Testing the harmonic approximation for a well with an algebraic tail on the line

(a) A particle on the line has H = −d²/dx² + V with V = −4/(1 + x²)^(3/2) (ħ²/2m = 1). E₀ is its lowest energy. Let C be the estimate of E₀ from the harmonic approximation at the minimum of V. Prove or refute the claim E₀ ≥ C.
(b) As in (a), with V = −12/(1 + x²)^(3/2).
(c) As in (a), with V = −20/(1 + x²)^(3/2).

Bounds are rounded outwards (lower ones down, upper ones up), and in the proof C is rounded towards E₀. Gaps and percentages come from the rounded numbers as printed.

(a) The ground state has no node, so work among even states. Put y = 1/√(1 + x²) ∈ (0, 1], so that y′ = −xy³, x² = 1/y² − 1 and V = −4y³.

V is least at x = 0, where V ≈ −4 + 6x², a 1-dimensional oscillator. So C = −4 + √6 > −1.551.

Take ψ = φ = y², so that ψ′/φ = −2xy². Averaging over the normalized φ², ⟨yⁿ⁺²⟩/⟨yⁿ⟩ = (n + 3)/(n + 4) and ⟨y⟩ = 8/(3π) (a ratio of beta functions), so ⟨y²⟩ = 3/4, ⟨y³⟩ = 32/(15π) and ⟨y⁴⟩ = 5/8. Then
  kinetic = ⟨4y² − 4y⁴⟩ = 3 − 5/2 = 1/2
  potential = ⟨−4y³⟩ = −128/(15π)
and E₀ ≤ 1/2 − 128/(15π) < −2.216. That is less than C, so the claim is false.

A valid lower bound. For real W(x), integrating ‖ψ′ + Wψ‖² by parts gives H = A†A + U, with A = d/dx + W and U = V + W′ − W². As A†A ≥ 0, E₀ ≥ inf U, and a number lies under U if the difference can be written with no negative term. With W = axy, U = −a² + a²y² + (a − 4)y³, and inf U is largest near a = 1.56. For W = 25xy/16,
  W′ = 25y³/16 and W² = 625/256 − 625y²/256
  U = −625/256 + 625y²/256 − 39y³/16
  U + 625/256 = 625y²/256 − 39y³/16 = y²(625/256 − 39y/16) ≥ 0
so E₀ ≥ −625/256 > −2.442.

So −2.442 ≤ E₀ ≤ −2.216, a gap of 13% of the zero-point energy (1.73). Numerically (uncertified) E₀ ≈ −2.2665. On the same scale the lower bound misses it by 10%, and the upper by 2.9%. C ≈ −1.5505 lies above the numerical E₀ by 41% of that scale.

(b) Put y = 1/√(1 + x²) ∈ (0, 1], so that y′ = −xy³, x² = 1/y² − 1 and V = −12y³.

V is least at x = 0, where V ≈ −12 + 18x², a 1-dimensional oscillator. So C = −12 + √18 = 3√2 − 12 > −7.76.

Take ψ = φ = y^(9/2), so that ψ′/φ = −9xy²/2. Averaging over the normalized φ², ⟨yⁿ⁺²⟩/⟨yⁿ⟩ = (n + 8)/(n + 9) and ⟨y⟩ = 1225π/4096 (a ratio of beta functions), so ⟨y²⟩ = 8/9, ⟨y³⟩ = 2205π/8192 and ⟨y⁴⟩ = 80/99. Then
  kinetic = ⟨81y²/4 − 81y⁴/4⟩ = 18 − 180/11 = 18/11
  potential = ⟨−12y³⟩ = −6615π/2048
and E₀ ≤ 18/11 − 6615π/2048 < −8.51. That is less than C, so the claim is false.

A valid lower bound. With W = axy², U = −(a² + a)y² − 12y³ + (a² + 2a)y⁴, and inf U is largest near a = 3.32. For W = 10xy²/3,
  W′ = 20y⁴/3 − 10y²/3 and W² = 100y²/9 − 100y⁴/9
  U = −130y²/9 − 12y³ + 160y⁴/9
  U + 89/10 = 89/10 − 130y²/9 − 12y³ + 160y⁴/9 = (160/9)(y² − 27y/80 − 11/20)² + (1 − y)(253/72 − 1111y/360) + 1/120 ≥ 0
so E₀ ≥ −89/10 = −8.9.

So −8.90 ≤ E₀ ≤ −8.51, a gap of 11% of the zero-point energy (3.45). Numerically (uncertified) E₀ ≈ −8.555. On the same scale the lower bound misses it by 10%, and the upper by 1.3%. C ≈ −7.757 lies above the numerical E₀ by 23% of that scale.

(c) Put y = 1/√(1 + x²) ∈ (0, 1], so that y′ = −xy³, x² = 1/y² − 1 and V = −20y³.

V is least at x = 0, where V ≈ −20 + 30x², a 1-dimensional oscillator. So C = −20 + √30 > −14.523.

Take ψ = φ = y⁵, so that ψ′/φ = −5xy². Averaging over the normalized φ², ⟨yⁿ⁺²⟩/⟨yⁿ⟩ = (n + 9)/(n + 10) and ⟨y⟩ = 32768/(11025π) (a ratio of beta functions), so ⟨y²⟩ = 9/10, ⟨y³⟩ = 65536/(24255π) and ⟨y⁴⟩ = 33/40. Then
  kinetic = ⟨25y² − 25y⁴⟩ = 45/2 − 165/8 = 15/8
  potential = ⟨−20y³⟩ = −262144/(4851π)
and E₀ ≤ 15/8 − 262144/(4851π) < −15.326. That is less than C, so the claim is false.

A valid lower bound. With W = axy², U = −(a² + a)y² − 20y³ + (a² + 2a)y⁴, and inf U is largest near a = 4.52. For W = 9xy²/2,
  W′ = 9y⁴ − 9y²/2 and W² = 81y²/4 − 81y⁴/4
  U = −99y²/4 − 20y³ + 117y⁴/4
  U + 47/3 = 47/3 − 99y²/4 − 20y³ + 117y⁴/4 = (117/4)(y² − 40y/117 − 7/12)² + (5575/936)(y − 1092/1115)² + 23/42816 ≥ 0
so E₀ ≥ −47/3 > −15.667.

So −15.667 ≤ E₀ ≤ −15.326, a gap of 7.3% of the zero-point energy (4.65). Numerically (uncertified) E₀ ≈ −15.3483. On the same scale the lower bound misses it by 6.9%, and the upper by 0.48%. C ≈ −14.5228 lies above the numerical E₀ by 18% of that scale.